A donor in a parabolic wire and a transverse magnetic field

The confinement has ω_x = 0.5 and ω_z = 0.5, and B = 1 lies along z. In effective atomic units and without spin, H = ½(p + A)² + 0.125x² + 0.125z² − 1/r, with A = (0, x, 0). Enclose E, the second level with even parity under (x, y) → (−x, −y) and odd parity under z → −z, in the 3D continuum.

Bounds, including intermediate ones, are rounded outwards (lower ones down, upper ones up). Gaps and percentages come from the printed numbers.

Expanded, H = H₀ − 1/r with H₀ = ½p² + 0.625x² + 0.125z² + x p_y. Its normal modes have Ω⁴ − 1.25Ω² = 0, or Ω = 0 and 1.118; Ω = 0.5 along z, with one quantum of 0.5 for the odd parity. So its spectrum in the sector starts at E₀ ≈ 1.309.

Giving 0.095p² to the attraction puts its level n = 3 at −(1/18)/0.19. Then H₀ − 0.095p² has Ω⁴ − 1.0125Ω² = 0, or Ω = 0 and 1.0062; Ω = 0.45 along z, with one quantum of 0.45 for the odd parity, so it's at least 1.1781. Together, E ≥ 0.8857.

To prove E ≥ ε, show that H − ε has at most one negative eigenvalue. For a share t of the kinetic energy, write H − ε = [t(p² + λ²)/2 − 1/r] + W. The bracket is diagonal in the Sturmians, which are Coulomb functions with the common exponent λ and ⟨1/r⟩ = 1. Its entries are tλn − 1, with n = radial nodes + ℓ + 1, so only the first few are negative. If W ≥ 0, then W ≥ WP(PWP)⁻¹PW for any projector P (Aronszajn), and with P on a few Sturmians that leaves a finite matrix. For one function φ, with w = ⟨s, Wφ⟩ on each Sturmian s, the determinant changes sign, so that one negative eigenvalue is lifted, if ⟨φ, Wφ⟩ + Σw²/(tλn − 1) < 0. Sturmians left out of a table have w = 0.

Take t = 0.16, λ = 1.8 and ε = 0.94. Then H₀ − 0.08p² has Ω⁴ − 1.05Ω² = 0, or Ω = 0 and 1.0247; Ω = 0.45826 along z, with one quantum of 0.45826 for the odd parity, so it's at least 1.1997. That is at least ε + tλ²/2 = 1.1992, so W ≥ 0. For the single Sturmian φ with nℓ, m = 3p, 0,
  Wφ = [4.536/r − 2.56 + 0.625x² + 0.125z² + x p_y]φ.
The table has each operator's element between s and φ at λ = 1. By scaling, w is their sum with the weights −2.56/1.8 ≈ −1.42222, 0.625/1.8³ ≈ 0.107167, 0.125/1.8³ ≈ 0.0214335 and 1/1.8 ≈ 0.555556, plus 4.536 for s = φ.
s (nℓ, m) | overlap | x² | z² | x p_y | w | tλn − 1 | w²/(tλn − 1)
2p, 0 | −1 | −9/2 | −27/2 | 0 | 0.6506 | −0.424 | −0.9983
3p, 0 | 3 | 12 | 36 | 0 | 2.327 | −0.136 | −39.82
4p, 0 | −√10/2 | −9√10/2 | −27√10/2 | 0 | −0.1913 | 0.152 | 0.2408
4f, 2 | 0 | −5√3 | 0 | −√3/2 | −1.409 | 0.152 | 13.06
4f, 0 | 0 | 3√10 | −6√10 | 0 | 0.6100 | 0.152 | 2.448
4f, −2 | 0 | −5√3 | 0 | √3/2 | −0.4470 | 0.152 | 1.315
5p, 0 | 0 | 18√5/5 | 54√5/5 | 0 | 1.380 | 0.44 | 4.328
5f, 2 | 0 | 7√6/2 | 0 | √6/2 | 1.599 | 0.44 | 5.811
5f, 0 | 0 | −21√5/5 | 42√5/5 | 0 | −0.6039 | 0.44 | 0.8289
5f, −2 | 0 | 7√6/2 | 0 | −√6/2 | 0.2384 | 0.44 | 0.1292
6p, 0 | 0 | −3√35/10 | −9√35/10 | 0 | −0.3043 | 0.728 | 0.1272
6f, 2 | 0 | −3√3/2 | 0 | 0 | −0.2784 | 0.728 | 0.1065
6f, 0 | 0 | 9√10/10 | −9√10/5 | 0 | 0.1830 | 0.728 | 0.04600
6f, −2 | 0 | −3√3/2 | 0 | 0 | −0.2784 | 0.728 | 0.1065
The last column and ⟨φ, Wφ⟩ = 2.327 add up to −9.9 < 0. That lifts one of the two negative eigenvalues, so E ≥ 0.94.

Now P takes all Sturmians with n ≤ N. The upper bound is Rayleigh–Ritz's in the same shells, with its own λ, and both are checked in interval arithmetic.
N | functions | λ | t | lower | upper | gap/binding | seconds, given λ
3 | 2 | 1.6 | 0.161 | 0.99 | 2.8 | 7.0 | 0.01
4 | 6 | 1.3 | 0.191 | 1.015 | 1.47 | 1.8 | 0.02
6 | 19 | 1.3 | 0.182 | 1.030 | 1.19 | 0.62 | 0.02
8 | 44 | 1.3 | 0.177 | 1.037 | 1.095 | 0.23 | 0.03
11 | 110 | 1.3 | 0.174 | 1.0426 | 1.065 | 0.087 | 0.09
15 | 280 | 1.3 | 0.172 | 1.0457 | 1.0534 | 0.030 | 0.5
18 | 489 | 3 | 0.0502 | 1.0496 | 1.0519 | 0.0089 | 2
With E₀ ≈ 1.30902, the binding energy obeys 0.2571 ≤ E₀ − E ≤ 0.2595, and relative gaps use its lower end. The earlier lower bounds fall short of the best upper one by 65% (shared kinetic energy) and 44% (one-function projection).

Keeping only the lowest angular momenta, at N = 15 and the same λ, with t searched afresh:
max ℓ | its weight in ψ at N = 18 (uncertified) | lower | upper
1 | 0.1341 | 1.00 | 2.3
3 | 0.7458 | 1.029 | 1.24
5 | 0.0874 | 1.039 | 1.116
7 | 0.0234 | 1.0442 | 1.078
9 | 0.0067 | 1.0457 | 1.063

The best Ritz function's moments (uncertified) are ⟨1/r⟩ ≈ 0.343, ⟨x²⟩ ≈ 0.896, ⟨y²⟩ ≈ 7.67, ⟨z²⟩ ≈ 2.80 and ⟨L_z⟩ ≈ −0.305.

Other levels, bounded the same way:
sector | level | lower | upper | level − E ≥ | ≤
even m, even in z | 1 | −0.20006 | −0.20005 | −1.25196 | −1.24965
odd m, even in z | 1 | 0.31982 | 0.32021 | −0.73208 | −0.72939
odd m, odd in z | 1 | 0.94879 | 0.94921 | −0.10311 | −0.10039
even m, odd in z | 1 | 0.75708 | 0.75721 | −0.29482 | −0.29239

Varying B:
B | E₀ | binding at least | at most
0.7 | 1.180 | 0.2077 | 0.2146
1 | 1.309 | 0.2571 | 0.2595
1.4 | 1.493 | 0.3092 | 0.3155